Order of two Bloch levels at k = (1, 0, 0) in a face-centred orthorhombic lattice with space group Fddd

A particle in the infinite continuum has H = −∇² + V, with

V = 2 C₁ − 1.5 C₂
C₁ = sin(x + y) sin z + cos(x − y) cos z
C₂ = sin 2y sin 2z

The coordinates are the phases bᵢ·r of the conventional cell's reciprocal basis, so ∇² = ∂x² + 1.5∂y² + 0.5∂z², with energies in units of ħ²b₁²/2m. Reciprocal vectors G = (h, j, l) have integer entries that are all even or all odd, and |G|² = h² + 1.5j² + 0.5l².

At Bloch vector k = (1, 0, 0), sector A is even under (x, y, z) → (−x, −y, −z) and (−x, y + π/2, z + π/2). Sector B is even under (−x, y + π/2, z + π/2), and odd under (−x, −y, −z). Bound their lowest levels, E_A and E_B, and Δ = E_B − E_A.

Bounds are rounded outwards (lower ones down, upper ones up). Percentages, and bounds on Δ for this V, come from the printed numbers.

Term by term V ≥ −(2×2 + 1.5×1) = −5.5, and subdividing the cell proves V ≥ v = −4.33.

Sector A has symmetrized waves of kinetic energy 1, 2, 3, …, of which eleven are needed.

function | kinetic energy t | mean square
f₁ = cos x | 1 | 1/2
f₂ = cos(y − z) | 2 | 1/2
f₃ = sin x sin 2z | 3 | 1/4
f₄ = sin 2x sin(y + z) | 6 | 1/4
f₅ = cos 2x cos(y − z) | 6 | 1/4
f₆ = cos(y + 3z) | 6 | 1/2
f₇ = sin x sin 2y | 7 | 1/4
f₈ = cos x cos(2y + 2z) | 9 | 1/4
f₉ = cos x cos(2y − 2z) | 9 | 1/4
f₁₀ = cos(3y + z) | 14 | 1/2
f₁₁ = cos(3y − 3z) | 18 | 1/2

C₁f₁ = (1/2) f₂ + (1/2) f₄ + (1/2) f₅
C₂f₁ = −(1/2) f₈ + (1/2) f₉
Vf₁ = f₂ + f₄ + f₅ + 0.75 f₈ − 0.75 f₉
C₁f₂ = (1/2) f₁ + (1/2) f₃ + (1/2) f₇ + (1/2) f₉
C₂f₂ = (1/4) f₂ − (1/4) f₆ − (1/4) f₁₀ + (1/4) f₁₁
Vf₂ = f₁ − 0.375 f₂ + f₃ + 0.375 f₆ + f₇ + f₉ + 0.375 f₁₀ − 0.375 f₁₁

So f₁ has energy θ = 1, and squared couplings (after normalization) w₂ = 1² = 1, w₄ = 1²/2 = 0.5, w₅ = 1²/2 = 0.5, w₈ = 0.75²/2 = 0.28125 and w₉ = 0.75²/2 = 0.28125. Orthogonal to f₁ and f₂, H ≥ t + v ≥ 3 − 4.33 = −1.33. So E = −1.55 is a lower bound if the Schur complement of H − E on f₁ and f₂ is nonnegative. Each other function lowers that by at most the product of its couplings over t + v − E, which leaves 1/2 × [[a, b], [b, c]], with
a = 2.55 − 1/3.22 − 0.5625/6.22 ≥ 2.149
c = 3.175 − 0.5/0.22 − 0.140625/3.22 − 0.5/4.22 − 0.5/6.22 − 0.140625/11.22 − 0.140625/15.22 ≥ 0.637
|b| = |1 + 0.375/6.22| ≤ 1.061
As a > 0 and ac ≥ b², E_A ≥ −1.55. From above, f₁ + u f₂ has energy (1 + 2 u + 1.625 u²)/(1 + u²), and u = −0.74 gives E_A ≤ 0.27.

Sector B starts at t = 2, 3, 6, …, of which 13 are needed.

function | t | mean square
g₁ = sin(y − z) | 2 | 1/2
g₂ = sin x cos 2z | 3 | 1/4
g₃ = sin 2x cos(y + z) | 6 | 1/4
g₄ = cos 2x sin(y − z) | 6 | 1/4
g₅ = sin(y + 3z) | 6 | 1/2
g₆ = sin x cos 2y | 7 | 1/4
g₇ = cos x sin(2y − 2z) | 9 | 1/4
g₈ = cos 2x sin(y + 3z) | 10 | 1/4
g₉ = sin 2x cos(y − 3z) | 10 | 1/4
g₁₀ = sin(3y + z) | 14 | 1/2
g₁₁ = sin x cos(2y + 4z) | 15 | 1/4
g₁₂ = sin x cos(2y − 4z) | 15 | 1/4
g₁₃ = sin(3y − 3z) | 18 | 1/2

C₁g₁ = (1/2) g₂ − (1/2) g₆ + (1/2) g₇
C₂g₁ = −(1/4) g₁ + (1/4) g₅ − (1/4) g₁₀ + (1/4) g₁₃
Vg₁ = 0.375 g₁ + g₂ − 0.375 g₅ − g₆ + g₇ + 0.375 g₁₀ − 0.375 g₁₃
C₁g₂ = (1/4) g₁ + (1/4) g₃ − (1/4) g₄ + (1/4) g₅ − (1/4) g₈ + (1/4) g₉
C₂g₂ = −(1/4) g₁₁ + (1/4) g₁₂
Vg₂ = 0.5 g₁ + 0.5 g₃ − 0.5 g₄ + 0.5 g₅ − 0.5 g₈ + 0.5 g₉ + 0.375 g₁₁ − 0.375 g₁₂

Here θ = 2 + 0.375 = 2.375, and w₂ = 1²/2 = 0.5, w₅ = 0.375² = 0.140625, w₆ = 1²/2 = 0.5, w₇ = 1²/2 = 0.5, w₁₀ = 0.375² = 0.140625 and w₁₃ = 0.375² = 0.140625. Keeping g₁ and g₂, with E = 0.77 below 6 − 4.33:
a = 1.605 − 0.140625/0.9 − 0.5/1.9 − 0.5/3.9 − 0.140625/8.9 − 0.140625/12.9 ≥ 1.03
c = 1.115 − 0.5/0.9 − 0.25/4.9 − 0.140625/9.9 ≥ 0.494
|b| = |0.5 + 0.1875/0.9| ≤ 0.709
As a > 0 and ac ≥ b², E_B ≥ 0.77. From above, g₁ + u g₂ has energy (2.375 + u + 1.5 u²)/(1 + 0.5 u²), and u = −0.92 gives E_B ≤ 1.92.

So far 0.5 ≤ Δ ≤ 3.47, which already puts A lower. Now let P project on a sector's n functions of least kinetic energy, listed above or not. Ritz's upper bound ignores the rest. Schur's lower bound keeps the couplings to them, but lowers V to −4.33 among them. Aronszajn's lowers W = V + 4.33 ≥ 0 to WP(PWP)⁻¹PW, and also bounds the second level, which Temple's inequality needs.

sector | n | Ritz (upper) | Schur | Aronszajn | Temple | (upper − best lower)/splitting | time
A | 1 | 1.00 | −2.64 | −2.40 | no bound | 199% | 4 ms
A | 3 | 0.20 | −0.45 | −0.34 | −2.68 | 32% | 4 ms
A | 7 | 0.03 | −0.21 | −0.19 | −0.77 | 13% | 4 ms
A | 16 | −0.104 | −0.117 | −0.117 | −0.203 | 0.76% | 5 ms
A | 36 | −0.11358 | −0.11433 | −0.11430 | −0.12326 | 0.042% | 8 ms
A | 91 | −0.1142115 | −0.1142144 | −0.1142144 | −0.1142838 | 0.00017% | 20 ms
B | 1 | 2.38 | −1.47 | −1.36 | no bound | 218% | 4 ms
B | 5 | 1.76 | 1.32 | 1.37 | 0.40 | 23% | 4 ms
B | 11 | 1.630 | 1.585 | 1.587 | 1.341 | 2.5% | 5 ms
B | 27 | 1.5993 | 1.5981 | 1.5981 | 1.5842 | 0.070% | 6 ms
B | 61 | 1.598331 | 1.598303 | 1.598304 | 1.597718 | 0.0016% | 13 ms

Hence 1.7125155 ≤ Δ ≤ 1.7125454, and A is lower. Among all the levels at this k (uncertified), E_A is shared by bands 1 and 2 and E_B is shared by bands 3 and 4.

First-order perturbation theory gives Δ = 1.375. Second order gives 1 − 1/1 − 1/5 − 0.5625/8 ≈ −0.270 for A, which is provably too low, by about 9.1% of |Δ|. For B it gives 2.375 − 0.5/1 − 0.140625/4 − 0.5/5 − 0.5/7 − 0.140625/12 − 0.140625/16 ≈ 1.648, which is provably too high, by about 2.9% of |Δ|.

With λV in place of V, the two unrounded second-order sums predict Δ ≈ 1 + 0.375 λ + 0.5432 λ².

λ | predicted | certified Δ
−1 | 1.17 | [0.895, 0.896]
0.25 | 1.13 | [1.12, 1.13]
0.5 | 1.32 | [1.30, 1.31]
1 | 1.92 | [1.71, 1.72]
2 | 3.92 | [2.56, 2.57]
4 | 11.2 | [4.27, 4.28]